Testing the textbook uncertainty estimate for a three-term power-law potential in three dimensions

(a) A particle in three dimensions has H = −∇² + V with V = r³/4 − r²/4 − 1/r (ħ²/2m = 1). E₀ is its lowest energy. The kinetic energy here is at least (9/4)/⟨r²⟩. Let C be the minimum over s > 0 of F = 9/(4s²) + V(s). Prove or refute the claim E₀ ≥ C.
(b) As in (a), with V = r³/4 − r²/4 − 2/r.
(c) As in (a), with V = r³/4 − r²/4 − 16/r.

Bounds, including those on C, are rounded outwards (lower ones down, upper ones up). Gaps and percentages come from the rounded numbers as printed.

(a) The ground state has no node, so work among radial states. Here ∇²ψ = ψ″ + 2ψ′/r, with weight r².

Jensen's inequality would settle it if V were convex in r², but −1/r is concave in it. Here F = s³/4 − s²/4 − 1/s + 9/(4s²), and
  s²(F − 61/100) = s⁵/4 − s⁴/4 − 61s²/100 − s + 9/4 = s(s − 3/2)²(s²/4 + s/2 + 15/16) + (431/400)(s − 4975/3448)² + 2999/441344 ≥ 0
while F(3/2) = 27/32 − 9/16 − 2/3 + 1 = 59/96 < 0.615. So C is at most that, and at least 61/100 = 0.61.

The state ψ = e^(−a²r²/2) has ⟨rⁿ⁺²⟩/⟨rⁿ⟩ = (n + 3)/(2a²) and ⟨r⟩ = 2/(√π·a), and kinetic energy 3a²/2. So ⟨H⟩ = 3a²/2 + 1/(√π·a³) − 3/(8a²) − 2a/√π, which has a minimum near a = 0.898, and a = 7/8 gives E₀ ≤ 147/128 + 512/(343√π) − 24/49 − 7/(4√π) < 0.514. That is less than C, so the claim is false.

A valid lower bound. For real W(r), integrating ‖ψ′ + Wψ‖² by parts gives H = A†A + U, with A = d/dr + W and U = V + div W − W², where div W = W′ + 2W/r (it is enough to treat ψ that vanish near r = 0). As A†A ≥ 0, E₀ ≥ inf U, and a number lies under U if the difference can be written with no negative term. With W = br + a/r, U = r³/4 − (b² + 1/4)r² + 3b − 2ab − 1/r + (a − a²)/r², and inf U is largest near a = 0.254 and b = 0.696. For W = 7r/10 + 1/(4r),
  div W = 21/10 + 1/(4r²) and W² = 49r²/100 + 7/20 + 1/(16r²)
  U = r³/4 − 37r²/50 + 7/4 − 1/r + 3/(16r²)
  r²(U − 3/10) = r⁵/4 − 37r⁴/50 + 29r²/20 − r + 3/16 = (r − 2/5)²[(r − 9/5)²(r/4 + 2897/8100) + 19r²/8100 + r/180] + 8r/3125 + 523/250000 ≥ 0
so E₀ ≥ 3/10 = 0.3.

So 0.300 ≤ E₀ ≤ 0.514, a gap of 17% of the kinetic energy (1.23). Numerically (uncertified) E₀ ≈ 0.4974. On the same scale the lower bound misses it by 16%, and the upper by 1.3%. C ≈ 0.6143 lies above the numerical E₀ by 9.5% of that scale.

(b) Jensen's inequality would settle it if V were convex in r², but −2/r is concave in it. Here F = s³/4 − s²/4 − 2/s + 9/(4s²), and
  s²(F + 1/10) = s⁵/4 − s⁴/4 + s²/10 − 2s + 9/4 = s(s − 4/3)²(s²/4 + 5s/12 + 2/3) + (307/270)(s − 430/307)² + 641/33156 ≥ 0
while F(4/3) = 16/27 − 4/9 − 3/2 + 81/64 = −149/1728 < −0.08. So C is at most that, and at least −1/10 = −0.1.

The state ψ = e^(−a²r²/2) has ⟨rⁿ⁺²⟩/⟨rⁿ⟩ = (n + 3)/(2a²) and ⟨r⟩ = 2/(√π·a), and kinetic energy 3a²/2. So ⟨H⟩ = 3a²/2 + 1/(√π·a³) − 3/(8a²) − 4a/√π, which has a minimum near a = 1.03, and a = 1 gives E₀ ≤ 3/2 + 1/√π − 3/8 − 4/√π = 9/8 − 3/√π < −0.56. That is less than C, so the claim is false.

A valid lower bound. With W = br + a, U = r³/4 − (b² + 1/4)r² − 2abr + 3b − a² + (2a − 2)/r, and inf U is largest near a = 1.00 and b = 0.198. For W = r/4 + 1,
  div W = 3/4 + 2/r and W² = r²/16 + r/2 + 1
  U = r³/4 − 5r²/16 − r/2 − 1/4
  U + 22/25 = r³/4 − 5r²/16 − r/2 + 63/100 = (r − 4/3)²(r/4 + 17/48) + 1/2700 ≥ 0
so E₀ ≥ −22/25 = −0.88.

So −0.88 ≤ E₀ ≤ −0.56, a gap of 18% of the kinetic energy (1.74). Numerically (uncertified) E₀ ≈ −0.669. On the same scale the lower bound misses it by 12%, and the upper by 6.3%. C ≈ −0.088 lies above the numerical E₀ by 33% of that scale.

(c) Jensen's inequality would settle it if V were convex in r², but −16/r is concave in it. Here F = s³/4 − s²/4 − 16/s + 9/(4s²), and
  s²(F + 57/2) = s⁵/4 − s⁴/4 + 57s²/2 − 16s + 9/4 = (256/9)(s − 9/32)² + s²(s − 2/3)²(s/4 + 1/12) + s²/54 ≥ 0
while F(1/4) = 1/256 − 1/64 − 64 + 36 = −7171/256 < −28.0117. So C is at most that, and at least −57/2 = −28.5.

The state ψ = e^(−ar) has ⟨rⁿ⁺¹⟩/⟨rⁿ⟩ = (n + 3)/(2a), and kinetic energy a². So ⟨H⟩ = a² + 15/(8a³) − 3/(4a²) − 16a, which has a minimum near a = 8.00, and a = 8 gives E₀ ≤ 64 + 15/4096 − 3/256 − 128 < −64.0080. That is less than C, so the claim is false.

A valid lower bound. With W = a, U = r³/4 − r²/4 − a² + (2a − 16)/r, and inf U is largest near a = 8.00. For W = 8,
  div W = 16/r and W² = 64
  U = r³/4 − r²/4 − 64
  U + 1729/27 = r³/4 − r²/4 + 1/27 = (r − 2/3)²(r/4 + 1/12) ≥ 0
so E₀ ≥ −1729/27 > −64.0371.

So −64.0371 ≤ E₀ ≤ −64.0080, a gap of 0.045% of the kinetic energy (64.0). Numerically (uncertified) E₀ ≈ −64.00806. On the same scale the lower bound misses it by 0.045%, and the upper by under 0.001%. C ≈ −28.45866 lies above the numerical E₀ by 56% of that scale.